Spin-polarized electrons in the n = 1 Landau level at ν = 1/7 with finite-thickness Coulomb repulsion: bounds in the thermodynamic limit

Spin-polarized electrons are restricted to the n = 1 Landau level of the infinite plane, at filling ν = 1/7. In units of the magnetic length ℓ and e²/ℓ, the potential's Fourier transform is 2πf(q)/q with f = (8 + (9/2) q + (3/4) q²)/[8(1 + (1/2) q)³], the level's form factor is F(q) exp(−q²/4) with F = 1 − (1/2) q², and a uniform background cancels the q = 0 term. Bound e, the least energy per particle of a translation-invariant state.

Bounds are rounded outwards (lower ones down, upper ones up). Gaps come from the printed numbers.

A full level has the exchange energy −X, with X = ½∫ f F² exp(−q²/2) dq ≈ 0.281937 (rounded up), and uniform Hartree–Fock has e₀ = −νX ≈ −0.04028. Fourier components b_G of the local filling add Σ b_G² U(G)/(2ν), where U is the direct minus the exchange potential. These periodic states (the crystals are triangular), averaged over translations, bound e from above. Each shows its first shells with |b_G| > 0.002, with U at the unrounded G, and r collects the other shells and the rounding.
Stripes of wave number 1, G ≈ 1.00, 2.00, 3.00: e₀ + (7/2)·[2·0.138²·(−0.393) + 2·0.124²·(−0.380) + 2·0.103²·(−0.331) + r] ≤ −0.176, with r ≈ −0.0051.
Electron crystal, G ≈ 1.02, 1.76, 2.04: e₀ + (7/2)·[6·0.110²·(−0.399) + 6·0.066²·(−0.398) + 6·0.051²·(−0.378) + r] ≤ −0.20838, with r ≈ −0.00276.
Two-electron bubbles, G ≈ 0.72, 1.25, 1.44: e₀ + (7/2)·[6·0.109²·(−0.163) + 6·0.059²·(−0.433) + 6·0.041²·(−0.426) + r] ≤ −0.150, with r ≈ −0.0065.
Three-electron bubbles, G ≈ 0.59, 1.02, 1.18: e₀ + (7/2)·[6·0.109²·0.096 + 6·0.058²·(−0.399) + 6·0.039²·(−0.430) + r] ≤ −0.082, with r ≈ −0.007.

The pair projector on relative angular momentum m has the Fourier transform 4π L_m(q²) exp(−q²/2), with Laguerre's L_m. A positive-definite interaction costs at least its Hartree energy less its self-energy, which for that projector is ν − (−1)^m per particle. Pairs with even m don't occur, so their energies can be changed freely, and the others can be lowered. So add any pair energies w_m with w_m ≤ 0 for odd m and P(q) = f F² + 2q Σ w_m L_m(q²) ≥ 0 for q ≥ 0. Then e ≥ −X − (6/7) Σ_even w_m + (8/7) Σ_odd w_m.
With w₀, …, w₄ = −0.071, −0.032, −0.04, −0.013, 0, Σ w_m L_m(x) = −0.156 + 0.151 x − 0.079 x²/2! + 0.013 x³/3!, at x = q². An exact root count shows P ≥ 0, with local minima of 7.5×10⁻⁶ at q ≈ 1.24 and 0.025 at q ≈ 2.68. So e ≥ −0.281937 + (−6/7)·(−0.111) + (8/7)·(−0.045) ≥ −0.23823.
With w₀, …, w₈ = −0.1408, −0.0766, −0.0761, −0.038, −0.0188, −0.0091, −0.0037, −0.0012, 0, Σ w_m L_m(x) = −0.3643 + 0.4941 x − 0.4746 x²/2! + 0.3202 x³/3! − 0.1618 x⁴/4! + 0.0565 x⁵/5! − 0.0121 x⁶/6! + 0.0012 x⁷/7!, at x = q². An exact root count shows P ≥ 0, with local minima of 0.00018 at q ≈ 1.06, 0.00050 at q ≈ 2.04, 0.012 at q ≈ 3.13 and 1.5 at q ≈ 4.43. So e ≥ −0.281937 + (−6/7)·(−0.2394) + (8/7)·(−0.1249) ≥ −0.21948.

The table gives nearly the best such bound, with w_m to six places, as more m are used, so its rows are separate certificates that can beat the more coarsely rounded working above. It also describes the dual optimum (uncertified): the rings where P = 0, which carry all its structure factor, and its pairs per particle in each channel, which would be 2/7 without correlations.
m ≤ | e ≥ | gap | first rings, q | pairs, m = 1, 3, … | time
0 | −0.28194 | 44% | – | – | 40 ms
2 | −0.28194 | 44% | – | – | 0.1 s
4 | −0.23769 | 17% | 1.24, 2.69 | 0, 0 | 0.4 s
6 | −0.22420 | 9.4% | 1.12, 2.26, 3.62 | 0, 0, 0 | 0.3 s
8 | −0.21930 | 6.5% | 1.06, 2.04, 3.13 | 0, 0, 0, 0 | 0.3 s
12 | −0.21738 | 5.4% | 1.02, 1.89, 2.78 | 0, 0, 0, 0 | 0.3 s
20 | −0.21730 | 5.3% | 1.02, 1.88, 2.72 | 0, 0, 0, 0 | 0.5 s
32 | −0.21710 | 5.2% | 1.02, 1.78, 2.11 | 0, 0, 0, 0 | 0.8 s
So −0.21710 ≤ e ≤ −0.20838, with the lower bound from the row m ≤ 32, whose own certificate isn't printed. Gaps are shares of e₀ − (−0.20838) = 0.1681, and include the trial state's error.

Other fillings, with m ≤ 20:
ν | e ≥ | e ≤ | best state tried
1/6 | −0.22674 | −0.21540 | electron crystal
1/4 | −0.24681 | −0.22705 | electron crystal
1/3 | −0.25448 | −0.23018 | electron crystal
2/5 | −0.25868 | −0.23504 | two-electron bubbles
1/2 | −0.26423 | −0.24144 | two-electron bubbles